A lower bound worked in full for NaCCH, (4e, 4o)

The model geometry is linear, with these bond lengths in Å: Na–C1 2.22; C1–C2 1.23; C2–H 1.08. H is the Coulomb Hamiltonian of 4 electrons in the 4 natural orbitals of a ¹A₁ CASSCF/cc-pVDZ solution, with 10 inner orbitals (8 a₁, 1 b₁, 1 b₂) kept full.

Orbitals (C2v labels; main atomic weights):
1 (b₁), 2 (b₂): π(C1–C2); C2 2p 53%, C1 2p 46%
3 (b₁), 4 (b₂): π*(C1–C2); C1 2p 53%, C2 2p 47%

With E_pq = Σ_σ a†_pσ a_qσ, and leaving out the constant energy of the nuclei and inner orbitals, H = Σ h_pq E_pq + ½ Σ (pq|rs)(E_pq E_rs − δ_qr E_ps). The integrals below, rounded to whole millihartrees (mEh), define this finite model, whose lower bounds say nothing about the continuum. Those not related to them by permutation symmetry are zero.
h₁₁ = −1579, h₂₂ = −1579, h₃₃ = −1263, h₄₄ = −1263, h₁₃ = 34, h₂₄ = 34
(11|11) = 459, (22|22) = 459, (33|33) = 506, (44|44) = 506, (11|22) = 422, (11|33) = 469, (11|44) = 435, (22|33) = 435, (22|44) = 469, (33|44) = 466
(12|12) = 19, (13|13) = 132, (14|14) = 13, (23|23) = 13, (24|24) = 132, (34|34) = 20
(11|13) = −12, (11|24) = −11, (12|14) = −1, (12|23) = −1, (12|34) = 17, (13|22) = −11, (13|24) = 106, (13|33) = −8, (13|44) = −7, (14|23) = 13, (22|24) = −12, (24|33) = −7, (24|44) = −8

Enclose its lowest singlet energy E by a trial state and a certificate short enough to check.

Energy bounds are rounded outwards (lower ones down, upper ones up), and floors on eigenvalues and the certificate's constant are rounded down. Gaps come from the printed energies.

The determinant Φ with occupations |2200⟩ has E₀ = 2h₁₁ + 2h₂₂ + (11|11) + (22|22) + 4(11|22) − 2(12|12) = −3748. These orthogonal functions have its spin:
E₃₁E₄₂Φ, with squared norm 4 and coupling to Φ 4(13|24) − 2(14|23) = 398
E₃₁²Φ/2, with coupling to Φ (13|13) = 132, lies −2h₁₁ + 2h₃₃ − (11|11) + (33|33) − 4(11|22) + 4(22|33) + 2(12|12) − 2(23|23) = 743 above it
E₄₂²Φ/2, with coupling to Φ (24|24) = 132
E₃₁²E₄₂²Φ/4, with coupling to Φ 0
On Φ and these, H − E₀ has the lower triangle [0; 398, 3966; 132, 390, 743; 132, 390, 0, 743; 0, 398, 132, 132, 1532]. The coefficients 1, −0.07, −0.13, −0.13, 0.04 give E ≤ −3748 − 68.1404/1.055 ≤ −3812.58. Full CI, which is numerically exact, gives E ≤ −3814.544, so the correlation energy E₀ − E is 66.544 mEh.

On 4 electrons, H is a sum over pairs of K = (h + h′)/3 + v, where h and h′ act on the pair's two electrons and v is their repulsion. A singlet has on average 3 singlet and 3 triplet pairs. Each costs at least K's lowest eigenvalue for its spin (the D condition). The normalized pair 11 has 2×(−1579)/3 + 459 = −593.7, and 12 has (−1579 − 1579)/3 + 422 ± 19. Here are K's blocks, as rounded lower triangles, each with a floor on its eigenvalues that was proved by exact elimination.
Singlet 11, 13, 22, 24, 33, 44: [−593.7; −0.9, −346.3; 19.0, −1.4, −593.7; −1.4, 30.0, −0.9, −346.3; 132.0, 4.7, 13.0, 0, −336.0; 13.0, 0, 132.0, 4.7, 20.0, −336.0] ≥ −659.4
Singlet 12, 14, 23, 34: [−611.7; −0.7, −499.3; −0.7, 123.0, −499.3; 119.0, 4.3, 4.3, −356.0] ≥ −658.6
Triplet 12, 14, 23, 34: [−649.7; 1.3, −525.3; −1.3, −89.0, −525.3; 93.0, 4.3, −4.3, −396.0] ≥ −680.2
Triplet 13, 24: [−610.3; 4.0, −610.3] ≥ −614.4
So E ≥ −3×659.4 − 3×680.2 = −4018.8, a gap of 307% of the correlation energy.

Holes give the Q condition. The full shell has the Fock elements F₁₁ = −1579 + 459 + 2×422 − 19 + 2×469 − 132 + 2×435 − 13 = 1368, F₂₂ = −1579 + 459 + 2×422 − 19 + 2×435 − 13 + 2×469 − 132 = 1368, F₃₃ = −1263 + 506 + 2×469 − 132 + 2×435 − 13 + 2×466 − 20 = 1818, F₄₄ = −1263 + 506 + 2×435 − 13 + 2×469 − 132 + 2×466 − 20 = 1818, F₁₃ = −21 and F₂₄ = −21, and the energy tr(h + F) = 688. Its 4 holes have −F for h and the same repulsion, and form 3 singlet and 3 triplet pairs.
Singlet 11, 13, 22, 24, 33, 44: [−453.0; −7.1, −461.0; 19.0, −1.4, −453.0; −1.4, 30.0, −7.1, −461.0; 132.0, −1.4, 13.0, 0, −706.0; 13.0, 0, 132.0, −1.4, 20.0, −706.0] ≥ −773.1
Singlet 12, 14, 23, 34: [−471.0; −5.0, −614.0; −5.0, 123.0, −614.0; 119.0, 0, 0, −726.0] ≥ −773.0
Triplet 12, 14, 23, 34: [−509.0; −3.0, −640.0; 3.0, −89.0, −640.0; 93.0, 0, 0, −766.0] ≥ −796.2
Triplet 13, 24: [−725.0; 4.0, −725.0] ≥ −729.0
So E ≥ 688 − 3×773.1 − 3×796.2 = −4019.9, a gap of 309%.

Subtracting squares first does better. Let γ_pq = ⟨E_pq⟩ and Γ_pq,rs = Σ_στ ⟨a†_pσ a†_qτ a_sτ a_rσ⟩ = Γ_qp,sr = Γ_rs,pq in a real state, so that ⟨H⟩ = Σ h_pq γ_pq + ½ Σ (pr|qs) Γ_pq,rs. ‖B‖² is ⟨B†B⟩ summed over any spin components, P†_pq = a†_p↑a†_q↓ + a†_q↑a†_p↓ (one term if p = q), and σ_pq = a†_p σ a_q with Pauli's matrices.
s₁ = ‖E₂₄ + 0.99E₁₃ + 0.29E₃₁ + 0.29E₄₂‖² = 0.0841γ₁₁ + 0.0841γ₂₂ + 0.9801γ₃₃ + γ₄₄ + 1.0642Γ₁₃,₃₁ + 1.0841Γ₂₄,₄₂ + 0.5742Γ₁₁,₃₃ + 1.1542Γ₁₂,₃₄ + 2.1482Γ₁₄,₃₂ + 0.58Γ₂₂,₄₄
s₂ = ‖P†₁₁ + 0.98P†₂₂ + 0.2P†₃₃ + 0.19P†₄₄‖² = 2.0365 − γ₁₁ − 0.9604γ₂₂ − 0.04γ₃₃ − 0.0361γ₄₄ + 0.5Γ₁₁,₁₁ + 0.4802Γ₂₂,₂₂ + 0.02Γ₃₃,₃₃ + 0.01805Γ₄₄,₄₄ + 0.98Γ₁₁,₂₂ + 0.2Γ₁₁,₃₃ + 0.19Γ₁₁,₄₄ + 0.196Γ₂₂,₃₃ + 0.1862Γ₂₂,₄₄ + 0.038Γ₃₃,₄₄
s₃ = ‖E₂₃ + 0.82E₁₄ − 0.13E₂₁ − 0.11E₄₃‖² = 0.0169γ₁₁ + 1.0121γ₃₃ + 0.6724γ₄₄ − 0.26γ₁₃ + 0.0169Γ₁₂,₂₁ + 0.6724Γ₁₄,₄₁ + Γ₂₃,₃₂ + 0.0121Γ₃₄,₄₃ − 0.2132Γ₁₁,₂₄ − 0.26Γ₁₂,₂₃ + 1.64Γ₁₃,₄₂ − 0.1804Γ₁₃,₄₄ + 0.0286Γ₁₄,₂₃ − 0.22Γ₂₃,₃₄
s₄ = ‖σ₁₃ + 0.99σ₂₄ − 0.18σ₃₁ − 0.18σ₄₂‖² = 0.0972γ₁₁ + 0.0972γ₂₂ + 3γ₃₃ + 2.9403γ₄₄ − 2.0648Γ₁₃,₁₃ − 1.0324Γ₁₃,₃₁ − 2.025Γ₂₄,₂₄ − 1.0125Γ₂₄,₄₂ + 1.08Γ₁₁,₃₃ + 0.7164Γ₁₂,₃₄ + 1.4328Γ₁₂,₄₃ − 4.0896Γ₁₄,₂₃ − 2.0448Γ₁₄,₃₂ + 1.0692Γ₂₂,₄₄
s₅ = ‖E₁₂ + 0.92E₃₄ − 0.15E₁₄‖² = γ₂₂ + 0.8689γ₄₄ − 0.3γ₂₄ + Γ₁₂,₂₁ + 0.0225Γ₁₄,₄₁ + 0.8464Γ₃₄,₄₃ − 0.3Γ₁₂,₄₁ + 1.84Γ₁₄,₂₃ − 0.276Γ₁₄,₄₃
s₆ = ‖E₁₃ − 0.99E₂₄ + 0.02E₄₂ − 0.02E₃₁‖² = 0.0004γ₁₁ + 0.0004γ₂₂ + γ₃₃ + 0.9801γ₄₄ + 1.0004Γ₁₃,₃₁ + 0.9805Γ₂₄,₄₂ − 0.04Γ₁₁,₃₃ + 0.0796Γ₁₂,₃₄ − 1.9808Γ₁₄,₃₂ − 0.0396Γ₂₂,₄₄
s₇ = ‖P†₂₂ − 0.98P†₁₁ + 0.1P†₄₄ − 0.09P†₃₃‖² = 1.9785 − 0.9604γ₁₁ − γ₂₂ − 0.0081γ₃₃ − 0.01γ₄₄ + 0.4802Γ₁₁,₁₁ + 0.5Γ₂₂,₂₂ + 0.00405Γ₃₃,₃₃ + 0.005Γ₄₄,₄₄ − 0.98Γ₁₁,₂₂ + 0.0882Γ₁₁,₃₃ − 0.098Γ₁₁,₄₄ − 0.09Γ₂₂,₃₃ + 0.1Γ₂₂,₄₄ − 0.009Γ₃₃,₄₄
s₈ = ‖E₂₁ + 0.94E₄₃ + 0.24E₁₄ + 0.03E₂₃‖² = γ₁₁ + 0.8845γ₃₃ + 0.0576γ₄₄ + 0.06γ₁₃ + Γ₁₂,₂₁ + 0.0576Γ₁₄,₄₁ + 0.0009Γ₂₃,₃₂ + 0.8836Γ₃₄,₄₃ + 0.48Γ₁₁,₂₄ + 0.06Γ₁₂,₂₃ + 0.0144Γ₁₃,₄₂ + 0.4512Γ₁₃,₄₄ + 1.88Γ₁₄,₂₃ + 0.0564Γ₂₃,₃₄
s₉ = ‖E₁₄ − 0.84E₂₃ − 0.32E₂₁ + 0.12E₄₃‖² = 0.1024γ₁₁ + 0.72γ₃₃ + γ₄₄ + 0.5376γ₁₃ + 0.1024Γ₁₂,₂₁ + Γ₁₄,₄₁ + 0.7056Γ₂₃,₃₂ + 0.0144Γ₃₄,₄₃ − 0.64Γ₁₁,₂₄ + 0.5376Γ₁₂,₂₃ − 1.68Γ₁₃,₄₂ + 0.24Γ₁₃,₄₄ − 0.0768Γ₁₄,₂₃ − 0.2016Γ₂₃,₃₄
s₁₀ = ‖E₁₄ + 0.21E₁₂ − 0.06E₃₄‖² = 0.0441γ₂₂ + 1.0036γ₄₄ + 0.42γ₂₄ + 0.0441Γ₁₂,₂₁ + Γ₁₄,₄₁ + 0.0036Γ₃₄,₄₃ + 0.42Γ₁₂,₄₁ − 0.0252Γ₁₄,₂₃ − 0.12Γ₁₄,₄₃

In ⟨H⟩ − 164.6s₁ − 43s₂ − 37s₃ − 14s₄ − 25.1s₅ − 57.7s₆ − 25s₇ − 23s₈ − 8s₉ − 8.6s₁₀, these coefficients change:
constant: −2.0365×43 − 1.9785×25 ≥ −137.04
γ₁₁: −1579 − 0.0841×164.6 + 43 − 0.0169×37 − 0.0972×14 − 0.0004×57.7 + 0.9604×25 − 23 − 0.1024×8 ≈ −1551.66
γ₂₂: −1579 − 0.0841×164.6 + 0.9604×43 − 0.0972×14 − 25.1 − 0.0004×57.7 + 25 − 0.0441×8.6 ≈ −1553.41
γ₃₃: −1263 − 0.9801×164.6 + 0.04×43 − 1.0121×37 − 3×14 − 57.7 + 0.0081×25 − 0.8845×23 − 0.72×8 ≈ −1585.65
γ₄₄: −1263 − 164.6 + 0.0361×43 − 0.6724×37 − 2.9403×14 − 0.8689×25.1 − 0.9801×57.7 + 0.01×25 − 0.0576×23 − 8 − 1.0036×8.6 ≈ −1588.16
γ₁₃: 68 + 0.26×37 − 0.06×23 − 0.5376×8 ≈ 71.94
γ₂₄: 68 + 0.3×25.1 − 0.42×8.6 ≈ 71.92
Γ₁₁,₁₁: 229.5 − 0.5×43 − 0.4802×25 ≈ 196
Γ₁₂,₂₁: 19 − 0.0169×37 − 25.1 − 23 − 0.1024×8 − 0.0441×8.6 ≈ −30.92
Γ₁₃,₁₃: 469 + 2.0648×14 ≈ 497.91
Γ₁₃,₃₁: 132 − 1.0642×164.6 + 1.0324×14 − 1.0004×57.7 ≈ −86.44
Γ₁₄,₄₁: 13 − 0.6724×37 − 0.0225×25.1 − 0.0576×23 − 8 − 8.6 ≈ −30.37
Γ₂₂,₂₂: 229.5 − 0.4802×43 − 0.5×25 ≈ 196.35
Γ₂₃,₃₂: 13 − 37 − 0.0009×23 − 0.7056×8 ≈ −29.67
Γ₂₄,₂₄: 469 + 2.025×14 = 497.35
Γ₂₄,₄₂: 132 − 1.0841×164.6 + 1.0125×14 − 0.9805×57.7 ≈ −88.84
Γ₃₃,₃₃: 253 − 0.02×43 − 0.00405×25 ≈ 252.04
Γ₃₄,₄₃: 20 − 0.0121×37 − 0.8464×25.1 − 0.8836×23 − 0.0144×8 − 0.0036×8.6 ≈ −22.16
Γ₄₄,₄₄: 253 − 0.01805×43 − 0.005×25 ≈ 252.1
Γ₁₁,₂₂: 19 − 0.98×43 + 0.98×25 = 1.36
Γ₁₁,₂₄: −2 + 0.2132×37 − 0.48×23 + 0.64×8 ≈ −0.03
Γ₁₁,₃₃: 132 − 0.5742×164.6 − 0.2×43 − 1.08×14 + 0.04×57.7 − 0.0882×25 ≈ 13.87
Γ₁₁,₄₄: 13 − 0.19×43 + 0.098×25 = 7.28
Γ₁₂,₂₃: −2 + 0.26×37 − 0.06×23 − 0.5376×8 ≈ 1.94
Γ₁₂,₃₄: 212 − 1.1542×164.6 − 0.7164×14 − 0.0796×57.7 ≈ 7.4
Γ₁₂,₄₁: −2 + 0.3×25.1 − 0.42×8.6 ≈ 1.92
Γ₁₂,₄₃: 26 − 1.4328×14 ≈ 5.94
Γ₁₃,₄₂: 26 − 1.64×37 − 0.0144×23 + 1.68×8 ≈ −21.57
Γ₁₃,₄₄: 0.1804×37 − 0.4512×23 − 0.24×8 ≈ −5.62
Γ₁₄,₂₃: 34 − 0.0286×37 + 4.0896×14 − 1.84×25.1 − 1.88×23 + 0.0768×8 + 0.0252×8.6 ≈ 1.6
Γ₁₄,₃₂: 212 − 2.1482×164.6 + 2.0448×14 + 1.9808×57.7 ≈ 1.33
Γ₁₄,₄₃: 0.276×25.1 + 0.12×8.6 ≈ 7.96
Γ₂₂,₃₃: 13 − 0.196×43 + 0.09×25 ≈ 6.82
Γ₂₂,₄₄: 132 − 0.58×164.6 − 0.1862×43 − 1.0692×14 + 0.0396×57.7 − 0.1×25 ≈ 13.34
Γ₂₃,₃₄: 0.22×37 − 0.0564×23 + 0.2016×8 ≈ 8.46
Γ₃₃,₄₄: 20 − 0.038×43 + 0.009×25 ≈ 18.59
Sharing each, unrounded, among its equal moments gives new integrals, and a new K.
Singlet 11, 13, 22, 24, 33, 44: [−642.45; −0.01, −634.30; 1.36, −1.41, −642.90; −0.02, 6.21, −0.02, −638.68; 13.87, 5.64, 6.82, 0, −553.02; 7.28, −3.98, 13.34, 5.64, 18.59, −554.57] ≥ −645.39
Singlet 12, 14, 23, 34: [−643.95; 1.95, −641.97; 1.96, 1.46, −641.02; 6.67, 8.97, 9.21, −614.10] ≥ −645.41
Triplet 12, 14, 23, 34: [−582.10; 0.03, −581.24; −0.02, 0.14, −581.69; 0.73, 1.01, −0.76, −569.78] ≥ −582.15
Triplet 13, 24: [−461.43; 27.79, −461.00] ≥ −489.01
So E ≥ −137.04 − 3×645.41 − 3×582.15 = −3819.72, a gap of 7.8%, and with the short trial state −3819.72 ≤ E ≤ −3812.58.

What each square buys, with the weights optimized afresh each time:
square | E ≥ with those up to it | E ≥ with all but it
s₁ | −3857.6 | −3997.3
s₂ | −3831.1 | −3852.0
s₃ | −3828.4 | −3825.8
s₄ | −3826.4 | −3824.6
s₅ | −3825.3 | −3825.4
s₆ | −3823.8 | −3824.6
s₇ | −3823.5 | −3823.8
s₈ | −3821.5 | −3823.5
s₉ | −3820.7 | −3821.2
s₁₀ | −3818.8 | −3820.7

A semidefinite program over all squares of aa, a†a† and a†a (DQG) certifies −3816.67 (a gap of 3.2%, in 0.02 s). Adding T1 and T2′, the sums of two squares of cubic operators whose three-electron terms cancel, gives −3815.167 (a gap of 0.94%, in 0.04 s).